Frustrating spins 1/2 on a polyhedron of 7 triangles and 3 pentagons

All 10 sites have spin s = 1/2. H = Σ J Sᵢ·Sⱼ over 18 bonds:
J = 2 on 1–9, 3–8, 6–7, 7–10, 8–10, 9–10
J = −1 on 1–5, 2–3, 2–4, 2–5, 4–5, 4–6, 7–8, 7–9, 8–9
J = x on 1–2, 3–4, 5–6
As x rises from 0, bound the first point x* at which the ground state's total spin changes.

Bounds are rounded outwards (lower ones down, upper ones up), and the intercepts and slopes of the states' lines are rounded up. Percentages come from the printed bounds.

Write H = A + xB. For x ≤ 0, Lieb–Mattis applies to the sublattices {1…6,10} and {7,8,9}, of spins 7×1/2 = 7/2 and 3×1/2 = 3/2, so S = 2. Let E be the lowest energy with S = 2, and F that of the other 5 sectors. Certified diagonalization (<0.1 s) gives, at x = 0:
S | multiplets | energy ≥ | slope ⟨B⟩ ≤
0 | 42 | −5.311 | −0.550
1 | 90 | −6.439 | −0.549
2 | 75 | −7.322 | 0.539
3 | 35 | −5.667 | 0.632
4 | 9 | −3.652 | 0.740
5 | 1 | 0.749 | 0.751

Split B into solvable pieces:
  S₁·S₂ ≥ −(1/2)×(1/2 + 1) = −0.75; likewise S₃·S₄ and S₅·S₆
So B ≥ −3×0.75 = −2.25. By Weyl, F ≥ −6.439 − 2.25x while E's state at x = 0 gives E ≤ −7.321 + 0.539x, so x* ≥ 0.882/2.789 ≥ 0.316.

E and F are concave, so they lie above their chords and below their states' lines ⟨A⟩ + x⟨B⟩. The spin holds while one of E's lines is under F's chords, and has changed once one of F's lines is under E's chords. A coarse scan first finds the spin changed at x = 1, so start there.
x = 1: E ≥ −6.893 with line −7.159 + 0.268x, and F ≥ −7.279 (S = 1) with line −6.102 − 1.176x.
  −7.159 + 0.268x minus F's chord is −0.72 at 0 and 0.388 at 1, so x* ≥ 1×0.72/1.108 ≥ 0.64.
  −6.102 − 1.176x minus E's chord is 1.22 at 0 and −0.385 at 1, so x* ≤ 1×1.22/1.605 ≤ 0.77.
x = 0.7: E ≥ −6.992 with line −7.261 + 0.386x, and F ≥ −6.959 (S = 1) with line −6.285 − 0.961x.
  [0, 0.7] is safe: at worst, at 0.7, −6.990 < −6.959.
  −7.261 + 0.386x minus F's chord is −0.0318 at 0.7 and 0.404 at 1, so x* ≥ 0.7 + 0.3×0.0318/0.4358 ≥ 0.7218.
  −6.285 − 0.961x minus E's chord is 0.0343 at 0.7 and −0.353 at 1, so x* ≤ 0.7 + 0.3×0.0343/0.3873 ≤ 0.7266.
x = 0.73: E ≥ −6.98 with line −7.2539 + 0.3755x, and F ≥ −6.9876 (S = 1) with line −6.2704 − 0.9823x.
  −7.2539 + 0.3755x minus F's chord is −0.03205 at 0.7 and 0.007815 at 0.73, so x* ≥ 0.7 + 0.03×0.03205/0.039865 ≥ 0.7241.
  −6.2704 − 0.9823x minus E's chord is 0.03399 at 0.7 and −0.007479 at 0.73, so x* ≤ 0.7 + 0.03×0.03399/0.041469 ≤ 0.7246.

So 0.7241 ≤ x* ≤ 0.7246. The width is 0.069% of the lower end, and Weyl's bound reached 44% of that end. To first order in x, S = 1 would cross at (−6.439 + 7.322)/(0.539 + 0.549) ≈ 0.812. Classical spins start to cant near 1.00. Further diagonalization finds a ground state with S = 1 at x = 0.727, 1, 1.5, 2, 3, 5 and 10.